How much charge puts NC¹²⁺'s 2pπ level at −12.5?

An electron in ℝ³ has H = −½Δ − λ(7/r_A + 6/r_B) in atomic units, with A and B fixed 0.3 apart. 2pπ is the lowest level with axial angular momentum 1. We enclose the coupling λ at which its energy is −12.5.

Bounds are rounded outwards (lower ones down, upper ones up), and the denominator ⟨P·WP⟩ is rounded down. Gaps come from the printed bounds.

Put ξ = (r_A+r_B)/0.3, η = (r_B−r_A)/0.3 and ψ = (x+iy)e^(−0.75ξ)P(ξ,η), with AB along z. Times 2r_Ar_B, the equation becomes LP = λWP, with W = 3.9ξ + 0.3η ≥ 3.6 and
LP = −(ξ²−1)(P_ξξ − 1.5P_ξ) − 4ξ(P_ξ − 0.75P) − (1−η²)(P_ηη − 0.5625P) + 4ηP_η.
L is symmetric for the weight [(ξ²−1)(1−η²)]e^(−1.5ξ), under which ξ and η are independent, with ⟨ξ⟩ = 13/5, ⟨ξ²⟩ = 119/15, ⟨ξ³⟩ = 1277/45, ⟨ξ⁴⟩ = 5309/45, ⟨η²⟩ = 1/5, ⟨η⁴⟩ = 3/35, ⟨η⁶⟩ = 1/21 and ⟨η⁸⟩ = 1/33.

λ is the lowest eigenvalue of this problem, and Temple's bound needs a floor ρ under the second. The values of 1/λ are the eigenvalues of the attraction relative to −½Δ + 12.5. For one charge Z they are (1/5)Z times 1/2 (once), 1/3, 1/4, …, from hydrogen's levels at m = 1. By Weyl's inequality, the sum's second is at most A's second plus B's first. So 1/λ₂ ≤ (7/5)(1/3) + (6/5)(1/2), and ρ = 15/16 will do. Adding the two top ones already gives λ ≥ 10/13.

L acts as
L(1) = 0.5625 + 3ξ − 0.5625η²,
L(ξ) = −1.5 − 3.4375ξ + 4.5ξ² − 0.5625ξη²,
L(η²) = −2 + 10.5625η² + 3ξη² − 0.5625η⁴,
L(η) = 4.5625η + 3ξη − 0.5625η³,
so P = 30 + ξ + 2η + 2η² has LP = 11.375 + 86.5625ξ + 9.125η + 4.5ξ² + 6ξη + 4.25η² + 5.4375ξη² − 1.125η³ − 1.125η⁴ and WP = 117ξ + 9η + 3.9ξ² + 8.1ξη + 0.6η² + 7.8ξη² + 0.6η³.
Then ⟨P·LP⟩/⟨P·WP⟩ ≈ 9247.745/11380.80, the mean, is between 0.81257 and 0.81258, so λ ≤ 0.81258. The residual f = LP − 0.81WP is
11.375 − 8.2075ξ + 1.835η + 1.341ξ² − 0.561ξη + 3.764η² − 0.8805ξη² − 1.611η³ − 1.125η⁴.
Averaged over η, f² is about 145.463 − 202.232ξ + 102.651ξ² − 22.4848ξ³ + 1.79828ξ⁴, and its exact coefficients give ⟨f²⟩ ≤ 8.12. The variance is at most ⟨f²/W⟩/⟨P·WP⟩, and W ≥ 3.6 puts that under 8.12/(3.6×11380.80) ≤ 0.000199. Temple's bound, mean − variance/(ρ − mean), is λ ≥ 0.81257 − 0.000199/(15/16 − 0.81258) ≥ 0.8109.

Goerisch's device recovers what W ≥ 3.6 wastes: for any polynomial w, ⟨f²/W⟩ ≤ 2⟨fw⟩ − ⟨Ww²⟩ + ⟨(f−Ww)²⟩/3.6. From 2.26 at w = 0, the best w of degrees (0,1) in ξ and η gives 2.04 (λ ≥ 0.81113), (1,2) gives 1.32 (λ ≥ 0.81164), (1,4) gives 1.32 (λ ≥ 0.81164), (2,6) gives 0.809 (λ ≥ 0.81200) and (4,8) gives 0.637 (λ ≥ 0.81212).

At w = 0, dropping any term but the 30 from 30 + ξ + 2η + 2η² leaves [0.8063, 0.8132] without ξ, [0.8078, 0.8128] without 2η² and [0.8086, 0.8129] without 2η.

Lehmann's method maximizes Temple's bound over all P of given degrees in ξ and η, still with ρ = 15/16. The small w has the same degrees as P, and the large w, which the gap refers to, one more in ξ and two more in η. Each row raises whichever degree turns out to help more.
degrees | λ ≥ (small w) | λ ≥ (large w) | λ ≤ | gap/λ | time
(0,0) | 0.8017 | 0.8077 | 0.8137 | 0.74% | 2 ms
(1,0) | 0.8065 | 0.8102 | 0.8131 | 0.36% | 4 ms
(1,1) | 0.8086 | 0.8109 | 0.8128 | 0.23% | 6 ms
(1,2) | 0.81173 | 0.81207 | 0.81258 | 0.063% | 10 ms
(2,2) | 0.81235 | 0.81242 | 0.81254 | 0.015% | 30 ms
(3,2) | 0.812476 | 0.812496 | 0.812528 | 0.0039% | 40 ms
(4,2) | 0.812507 | 0.812515 | 0.812527 | 0.0015% | 60 ms
(5,2) | 0.8125156 | 0.8125208 | 0.8125261 | 0.00065% | 90 ms
(5,3) | 0.8125212 | 0.8125229 | 0.8125260 | 0.00038% | 0.2 s

By scaling, charges 7 and 6 at the distance 0.3λ have the energy (−12.5)/λ². By the virial theorem, distance times energy falls as they part, so NC¹²⁺ at 0.3 has 2pπ below (−12.5)/0.812526 ≤ −15.38.